Weighted clusters for the spin-1/2 ring-exchange model on the square-octagon lattice, J = (0.6, 1), K = 0.3

Spins 1/2 sit on the infinite square-octagon lattice (4.8²). Its 2D cell has four sites (A1 to A4), and A4(0,−1) is A4 shifted by (0,−1) cells. Each cell's six bonds form two symmetry classes:
class 1, J₁ = 0.6: A1–A2, A1–A3, A2–A4, A3–A4 (making squares)
class 2, J₂ = 1: A1–A4(0,−1), A2–A3(1,0) (making dimers)
H = Σ J Sᵢ·Sⱼ + K Σ R counts each bond once, with K = 0.3 and ħ = 1. Each cell has a term R on the ring A1–A2–A4–A3. It is the cyclic permutation of the four spins plus its inverse. Bound the ground-state energy per site, e.

Bounds are rounded outwards (lower ones down, upper ones up). Unless stated otherwise, gaps and percentages come from the printed numbers.

Let c₁, c₂ be the means of ⟨S·S⟩ over each class and r that of ⟨R⟩ over the rings. Then e = 0.6 c₁ + 0.5 c₂ + 0.075 r. One bond has S·S = −3/4, 1/4 at total spin 0, 1, with levels −0.45, 0.15 in class 1; −0.75, 0.25 in class 2. R lies between −2 and 2. Term by term, e ≥ −0.45 − (1/2) × 0.75 − (1/4) × 0.6 = −0.9750.

Any state bounds e from above. These repeat a unit along the given cell vectors, perhaps with commuting or disjoint gates on top, so that interval arithmetic can evaluate them on the infinite lattice.
optimized unit | repeated by | e ≤
eight unentangled spins | (1,1) (1,−1) | −0.275 + 10⁻⁶
one 16-site cluster | (2,−2) (1,1) | −0.4128
one 16-site cluster joined by two 4-site gates | (2,−2) (1,1) | −0.4334

For Anderson's cluster bound, spread one cell's total couplings, 2.4 for c₁, 2 for c₂ and 0.3 for r, over the matching terms in a cluster, to make an operator W. Averaged over its symmetry copies, ⟨W⟩ = 4e in the ground state, so e ≥ λ/4 for its lowest eigenvalue λ. The weights can be tuned, and other terms added with weights that cancel over equivalent places, since neither changes that average. These are six of 44 clusters tried with tuned weights, each the best trade-off of bound and simplicity in its size range, except II, picked as a weaker contrast:
I, A1 with its three neighbours and three further sites: A1, A4(0,−1), A2, A3, A4, A2(−1,0), A3(1,0)
II, a class-2 bond with its four neighbours and two further sites: A1, A4(0,−1), A2, A3, A2(0,−1), A3(0,−1), A4, A1(0,−1)
III, A1 with its three neighbours and five further sites: A1, A4(0,−1), A2, A3, A4, A2(0,−1), A3(0,−1), A1(0,−1), A1(0,1)
IV, A1 with its three neighbours and seven further sites: A1, A4(0,−1), A2, A3, A4, A2(0,−1), A3(0,−1), A1(0,−1), A1(0,1), A2(−1,0), A3(1,0)
V, A1 with its three neighbours and nine further sites: A1, A4(0,−1), A2, A3, A4, A2(0,−1), A3(0,−1), A1(0,−1), A1(0,1), A2(−1,0), A3(1,0), A2(−1,−1), A3(1,−1)
VI, an octagon with its eight neighbours: A1, A2, A3(1,0), A1(1,0), A4(1,−1), A3(1,−1), A2(0,−1), A4(0,−1), A3, A4, A1(0,−1), A2(1,0), A3(0,−1), A4(1,0), A1(1,−1), A2(1,−1)

The table has certified lower bounds on e, with the number of free weights in brackets. The gap is from a row's best bound to the best trial state's energy, relative to 0.4522, that state's depth below the infinite-temperature energy 0.01875.
cluster | sites | bonds by class | equal weights | tuned weights | added pair terms | added four-site terms | gap | seconds
I | 7 | 4+3 | −0.5054 | −0.4958 (2) | −0.4923 (6) | −0.4923 (27) | 13% | <0.1
II | 8 | 8+1 | −0.5786 | −0.5019 (1) | −0.4923 (2) | none free | 13% | 0.2
III | 9 | 8+2 | −0.5230 | −0.4872 (5) | −0.4771 (13) | −0.4768 (71) | 9.6% | 0.4
IV | 11 | 8+4 | −0.5243 | −0.4754 (6) | −0.4687 (19) | −0.4645 (143) | 6.9% | 19
V | 13 | 8+6 | −0.4886 | −0.4716 (7) | −0.4639 (29) | not run | 6.7% | 2
VI | 16 | 16+4 | −0.5504 | −0.4698 (2) | −0.4668 (5) | not run | 7.4% | 17
On V, tuned weights close 31% of the gap from −0.4886 and added pair terms 14%.

Number the sites of V from 1 to 13. Each row's terms share its weight evenly.
for | terms | equal weight | mean in a ground state of that W | tuned weight
c₁ | 1–3, 1–4 | 0.6 | −0.229 | 0.96
c₁ | 2–6, 2–7 | 0.6 | −0.175 | 0.88
c₁ | 3–5, 4–5 | 0.6 | −0.188 | 0.38
c₁ | 6–8, 7–8 | 0.6 | −0.326 | 0.18
c₂ | 1–2 | 1/3 | −0.494 | 1.19
c₂ | 3–11, 4–10 | 2/3 | −0.605 | 0.35
c₂ | 5–9 | 1/3 | −0.627 | 0.13
c₂ | 6–13, 7–12 | 2/3 | −0.510 | 0.33
r | 1–3–5–4 | 0.15 | −0.810 | 0.17
r | 8–6–2–7 | 0.15 | −1.095 | 0.13
Equal weights let c₁ be −0.326 on 6–8 but −0.175 on the equivalent 2–6. Tuning gives these two terms the weights 0.090 and 0.44, and both means become −0.233 in a mixture of the tuned W's lowest states. For total Sᶻ = 1/2, 3/2, 5/2, 7/2, 9/2, W's lowest levels are −1.8864, −1.8423, −1.6988, −1.5640, −1.4237, and no other sector goes below the least of them. With these rounded weights, interval Cholesky factorization proves W ≥ −1.8865, so e ≥ −0.4717. The table's −0.4716 comes from a separate certificate, with the weights tuned to seven decimals.

That optimum still tells apart operators that the lattice makes equivalent. Added terms equalize the sets (a), (b) and (c) in turn, each the best of up to four tried, using ten of the 22 further free weights.
set | added terms | mean just before its turn | weight
(a) | S·S on 2–9 | 0.100 | −0.199
(a) | S·S on 10–11 | 0.180 | 0.096
(a) | S·S on 12–13 | 0.171 | 0.103
(b) | S·S on 1–6, 1–7 | 0.111 | 0.245
(b) | S·S on 1–10, 1–11 | 0.114 | 0.139
(b) | S·S on 2–3, 2–4 | 0.113 | 0.01
(b) | S·S on 2–12, 2–13 | 0.105 | −0.063
(b) | S·S on 3–9, 4–9 | 0.134 | −0.335
(b) | S·S on 5–10, 5–11 | 0.132 | −0.188
(b) | S·S on 8–12, 8–13 | 0.140 | 0.192
(c) | S·S on 1–12, 1–13 | −0.111 | 0.2
(c) | S·S on 2–10, 2–11 | −0.114 | 0.085
(c) | S·S on 9–10, 9–11 | −0.169 | −0.285
The ten earlier weights are now 0.884, 0.956, 0.225, 0.335, 1.243, 0.318, 0.135, 0.304, 0.181, 0.119. With this rounding, W ≥ −1.8613, so e ≥ −0.4654, a gain of 0.0063. With unrounded weights, the three steps bring 45.5%, 28.8% and 25.7% of the gain. The table's −0.4639 comes from a separate certificate, with all 29 free weights tuned to seven decimals.

The best lower bound is the table's entry for V with added pair terms, whose certificate isn't printed. So −0.4639 ≤ e ≤ −0.4334, which is 0.1584 to 0.1889 below the unentangled state's −0.275. Diagonalizing 20 sites with periods (2,−3) (1,1) gives an uncertified −0.4571.
uncertified mean | optimum of cluster V | best trial state | difference × coefficient in e
c₁ | −0.2225 | −0.2115 | 0.0066
c₂ | −0.5371 | −0.5282 | 0.0045
r | −0.8243 | −0.5668 | 0.0193
The last column adds up to 0.0304, which differs from cluster V's gap of 0.0305 owing to rounding.

Retuning cluster V, without added terms, at other values of K gives these bounds, beside its uncertified means:
K | e ≥ | c₁ | c₂ | r
−0.3 | −0.5020 | −0.43 | −0.27 | 1.44
−0.1 | −0.4491 | −0.32 | −0.48 | 0.59
0.1 | −0.4421 | −0.25 | −0.58 | −0.25
0.5 | −0.5300 | −0.24 | −0.43 | −1.39
0.7 | −0.6069 | −0.24 | −0.34 | −1.67
1.1 | −0.7906 | −0.25 | −0.24 | −1.90
Used as a trial state at another K, the original ground state has energy e + (0.25 r)(K − 0.3), which can't be below that row's bound. Since e ≤ −0.4334, K = 0.7 gives r ≥ (−0.6069 + 0.4334)/0.1 ≥ −1.735 and K = −0.1 gives r ≤ (−0.4491 + 0.4334)/(−0.1) ≤ 0.157.